The quantum defect of the 1s ns series around a charge 12 with an inner particle of mass 3 and charge −1

In atomic units and in the continuum, with a fixed centre, H = p₁²/6 + p₂²/2 − 12/r₁ − 12/r₂ + 1/r₁₂. Write its levels with L = 0 and even parity as −216 + εₙ, for n = 1, 2, …, and bound εₙ.

Final and intermediate bounds are rounded outwards (lower ones down, upper ones up), with their coefficients rounded in the safe direction. Gaps come from the printed bounds.

1. Projection. Let P put particle 1 in e^(−36r), at −216. States orthogonal to P lie above −54 − 72 = −126 even without repulsion. As ⟨r₁²⟩ = 1/432 ≤ 0.0482², Pr₁₂P ≤ √(r² + 0.0482²)P, with r = r₂. By Cauchy–Schwarz 1/r₁₂ ≥ P(Pr₁₂P)⁻¹P, so the εₙ lie above the s levels of V = −12/r + 1/√(r² + 0.0482²).

2. Tangents. With y = r/0.0482, the repulsion is 0.0482f(y)/r², where f = y²/√(1 + y²). Its slope y(y² + 2)/(1 + y²)^(3/2) rises until y = √2 and then stays above 1, so f lies above its tangents of slope at most 1, whose coefficients are rounded down here. Each gives a Coulomb potential with a 1/r² term, which is solved by lowering ℓ and n by some δ. The rows include the best of six tangents tried.
At y = 5/12, the line 0.712y − 0.137 gives V ≥ −11.288/r − 0.00661/r², δ = 0.5 − √(0.5² − 0.01322) ≤ 0.0134 and ε₁ ≥ −11.288²/(2·0.9866²) ≥ −65.46.
At y = 8/15, the line 0.836y − 0.196 gives V ≥ −11.164/r − 0.00945/r², δ = 0.5 − √(0.5² − 0.0189) ≤ 0.0193 and ε₁ ≥ −11.164²/(2·0.9807²) ≥ −64.80.
At y = 3/4, the line 0.984y − 0.288 gives V ≥ −11.016/r − 0.0139/r², δ = 0.5 − √(0.5² − 0.0278) ≤ 0.0287 and ε₁ ≥ −11.016²/(2·0.9713²) ≥ −64.32.
At y² = (√5 − 1)/2, the line y − 0.301 gives V ≥ −11/r − 0.0146/r², δ = 0.5 − √(0.5² − 0.0292) ≤ 0.0302 and ε₁ ≥ −11²/(2·0.9698²) ≥ −64.33.

3. Trial states. The cloud of e^(−36r) has the potential 1/r − (36 + 1/r)e^(−72r) < 1/r. So outer orbitals of charge 11 give εₙ ≤ −121/(2n²), by min–max. For e^(−11r) the exponential term takes off a further (11/47)³·(36 + 47) ≥ 1.0, so ε₁ ≤ −121/2 − 1.0 = −61.5.

Result: −64.32 ≤ ε₁ ≤ −61.5. Relative to the fully screened binding energy, 121/2, the gaps are 6.5% (slope 0.712), 5.5% (slope 0.836), 4.7% (slope 0.984) and 4.7% (slope 1). Higher up, with the best of these lines each time:
−15.60 ≤ −11²/(2·1.9698²) ≤ ε₂ ≤ −121/8 ≤ −15.12
−6.86 ≤ −11²/(2·2.9698²) ≤ ε₃ ≤ −121/18 ≤ −6.72
−2.450 ≤ −11²/(2·4.9698²) ≤ ε₅ ≤ −121/50 = −2.42
−0.15171 ≤ −11²/(2·19.9698²) ≤ ε₂₀ ≤ −121/800 = −0.15125
Every member's quantum defect lies between 0 and 0.0302.